Anisotropic intensity-dependent Rabi model: lowest level of a sector

A doublet (σz = ±1, σ₊ = σ₋† = |↑⟩⟨↓|) couples to an untruncated oscillator a. In units of a's quantum,
H = a†a + 0.1σz + 0.3(a√(a†a)σ₊ + √(a†a)a†σ₋) + 0.6(√(a†a)a†σ₊ + a√(a†a)σ₋).
Enclose the lowest energy E among the states that H connects to |0,↑⟩ (no quanta).

Bounds, which may include a small safety margin, are rounded outwards (lower ones down, upper ones up). Gaps, misses and percentage errors come from the printed numbers.

a√(a†a)σ₋ annihilates |0,↑⟩, and √(a†a)a†σ₋ and √(a†a)a†σ₊ alternately generate |0,↑⟩, |1,↓⟩, |2,↑⟩, |3,↓⟩, |4,↑⟩, …. In this chain d(n) = ⟨n|H|n⟩ and β(n) = ⟨n−1|H|n⟩², counting sites from 0.
|2j,↑⟩: d(2j) = 2j + 0.1, β(2j) = 0.36(2j)².
|2j+1,↓⟩: d(2j+1) = (2j+1) − 0.1 = 2j + 0.9, β(2j+1) = 0.09(2j+1)².
Thus d = 0.1, 0.9, 2.1, 2.9, 4.1, 4.9, 6.1, 6.9, … and β = 0, 0.09, 1.44, 0.81, 5.76, 2.25, 12.96, 4.41, ….

For any weight q > 0, a link can lower the energy by at most qψ(n)² + (β/q)ψ(n−1)², by a completed square. So H ≥ diag R, with R(n) = d(n) − q(n) − β(n+1)/q(n+1) and q(0) = 0. The weights q(2j) = 0.75(2j) and q(2j+1) = 0.4(2j+1) give
R(2j) = 2j + 0.1 − 0.75(2j) − 0.225(2j+1) = 0.05j − 0.125,
R(2j+1) = 2j + 0.9 − 0.4(2j+1) − 0.48(2j+2) = 0.24j − 0.46.
So R = −0.125, −0.46, −0.075, −0.22, −0.025, … and E ≥ R(1) = −0.46.

Now keep sites 0 to 10 exact. For the tail, q(2j) = 0.8(2j) and q(2j+1) = 0.5(2j+1) give
R(2j) = 2j + 0.1 − 0.8(2j) − 0.18(2j+1) = 0.04j − 0.08,
R(2j+1) = 2j + 0.9 − 0.5(2j+1) − 0.45(2j+2) = 0.1j − 0.5.
Beyond site 10, R(n) ≥ R(11) = 0 ≥ x = −0.213, so there the pivots of H − x, eliminated inwards by p(n) = d(n) − x − β(n+1)/p(n+1), are at least q(n). From q(11) = 5.5, rounding down:
p(10): 10.313 − 10.89/5.5 → 8.333
p(9): 9.113 − 36/8.333 → 4.792
p(8): 8.313 − 7.29/4.792 → 6.791
p(7): 7.113 − 23.04/6.791 → 3.72
p(6): 6.313 − 4.41/3.72 → 5.127
p(5): 5.113 − 12.96/5.127 → 2.585
p(4): 4.313 − 2.25/2.585 → 3.442
p(3): 3.113 − 5.76/3.442 → 1.439
p(2): 2.313 − 0.81/1.439 → 1.75
p(1): 1.113 − 1.44/1.75 → 0.29
p(0): 0.313 − 0.09/0.29 → 0.002
All are positive, so E ≥ −0.213. The state ψ = (48, −50, 34, −21, 15, −9, 6, −3, 2, −1, 1) has Σψ² = 6758 and Σdψ² = 230.4 + 2250 + 2427.6 + 1278.9 + 922.5 + 396.9 + 219.6 + 62.1 + 32.4 + 8.9 + 10.1 = 7839.4, and the links subtract 2(2400√0.09 + 1700√1.44 + 714√0.81 + 315√5.76 + 135√2.25 + 54√12.96 + 18√4.41 + 6√23.04 + 2√7.29 + 1√36) ≥ 9267, so ⟨H⟩ ≤ (7839.4 − 9267)/6758 ≤ −0.211.

The coupling lowers the level by S = d(0) − E ≈ 0.312. Each row is a separate certificate, whose pivots keep more digits than the worked ones.
last site kept | lower (pivots) | upper (chain cut there) | gap/S | time
1 | −0.40 (tail) | 0.01 | 1.3 | 4 ms
3 | −0.30 (tail) | −0.16 | 0.45 | 4 ms
7 | −0.2124 | −0.2095 | 0.0093 | 4 ms
11 | −0.21196 | −0.21184 | 3.8e-4 | 4 ms
15 | −0.2119372 | −0.2119341 | 9.9e-6 | 3 ms
19 | −0.211936771 | −0.211936690 | 2.6e-7 | 4 ms
(tail): set by the least R further out.

The bound −0.46 misses by 80% of S, of which 89% is ⟨R⟩ − R(1) and 11% the dropped squares. Uncertified, ⟨a†a⟩ ≈ 1.16 and ⟨σz⟩ ≈ 0.104.

Second-order perturbation theory about site 0 gives 0.1 − 0.09/0.8 ≈ −0.013, which is too high by 64% of S. Fourth order adds (0.09/0.8²)(0.09/0.8 − 1.44/2) ≈ −0.085, and the sum, −0.098, is too high by 37% of S. Without the even links (rotating-wave approximation) the lowest level is in the pair |0,↑⟩, |1,↓⟩, at 0.5 − √(0.4² + 0.09) ≈ 0, which is too high by 68% of S.